Two electrons in a double well, in one dimension

Two electrons (ħ = m = 1) move in the continuum on the whole line, in the potential v(x) = −3 exp(−(x + 1.25)²) − 3 exp(−(x − 1.25)²). They have the softened Coulomb repulsion w(r) = 2/√(r² + 0.25). E is the lowest singlet, and E′ the lowest triplet.

Bounds, including those on v, orbital energies and Onsager's cost, are rounded outwards (lower ones down, upper ones up). Gaps come from the printed numbers.

Cutting the line at ±6 with Neumann conditions can only lower E, and v ≥ −0.001 outside. With one or two electrons out there, their repulsion dropped and the rest bounded as below, the energy is at least −2.128 − 0.001 = −2.129 or −2 × 0.001 = −0.002. So a lower bound for |x| < 6 holds on the whole line, up to −2.129.

Inside the cuts, orbitals 1 to 4 have energies of at least −2.128, −1.893, −0.622, −0.089. Dropping w gives E ≥ −2 × 2.128 = −4.256.

Onsager: w is positive definite, so the two electrons with countercharges 0.7 and 0.7 at −1.25 and 1.25 have energy ≥ 0, self-terms included. In place of their repulsion, v gains 0.7w(|x + 1.25|) + 0.7w(|x − 1.25|), at a cost of ½(2 + 0.7² + 0.7²)w(0) + 0.49w(2.5) ≤ 6.345. The new levels inside the cuts give E ≥ 2 × 0.487 − 6.345 = −5.371, worse than dropping w.

A preliminary trial state gives E ≤ −3.18. Bazley's inequality w ≥ P[P(w + c)⁻¹P]⁻¹P − c holds for any projection P and shift c > 0. If P keeps the orbital products with energy under the cutoff −3.18 + c, all others stay at or above −3.18, and a finite matrix gives the bound. For the orbitals (1,1) alone, ⟨w⟩ ≈ 1.859 would become 1/0.4017 − 1 ≈ 1.489 at c = 1. The cutoff −2.18 keeps six singlets and gives −3.185. The final trial state's main configurations in the first eight orbitals have these uncertified weights.
orbitals | energy | in that matrix's lowest state | in the final trial state
(1,1) | −2 × 2.128 = −4.256 | 0.5742 | 0.5723
(2,2) | −2 × 1.893 = −3.786 | 0.3875 | 0.3881
(1,3) | −2.128 − 0.622 = −2.750 | 0.0383 | 0.0381
(2,4) | −1.893 − 0.089 = −1.982 | left out | 0.0010
all others | – | under 0.0005 | 0.0005

Rayleigh–Ritz with walls at ±6 gives upper bounds, and gaps are relative to w's effect, 1.07.
c | cutoff | Neumann states | lower | upper | gap | time
1 | −2.18 | 6 | −3.1850 | −3.1792 | 0.54% | 30 ms
3 | −0.18 | 21 | −3.18414 | −3.18399 | 0.014% | 30 ms
10 | 6.82 | 112 | −3.184097 | −3.184085 | 0.0011% | 40 ms
Neumann cuts at ±2 give −3.849 inside but only −4.099 outside, and walls there give −2.190. Neumann cuts at ±4 give −3.186 inside and −2.130 outside, and walls there give −3.182. Altogether −3.184097 ≤ E ≤ −3.184085.

The same method encloses the other state.
state | bound without w (inside the cuts) | main orbitals and weight | lower | upper | minus E
lowest triplet | −4.021 | (1,2), 97% | −3.1713574 | −3.1713522 | [0.0127276, 0.0127448]

Other repulsions give:
w | E | E′ − E
0.2/√(r² + 0.25) | [−4.08585, −4.08584] | [0.15597, 0.15599]
0.5/√(r² + 0.25) | [−3.88601, −3.88600] | [0.08867, 0.08869]
1/√(r² + 0.25) | [−3.62362, −3.62361] | [0.04114, 0.04117]
3/√(r² + 0.25) | [−2.78483, −2.78481] | [0.00486, 0.00490]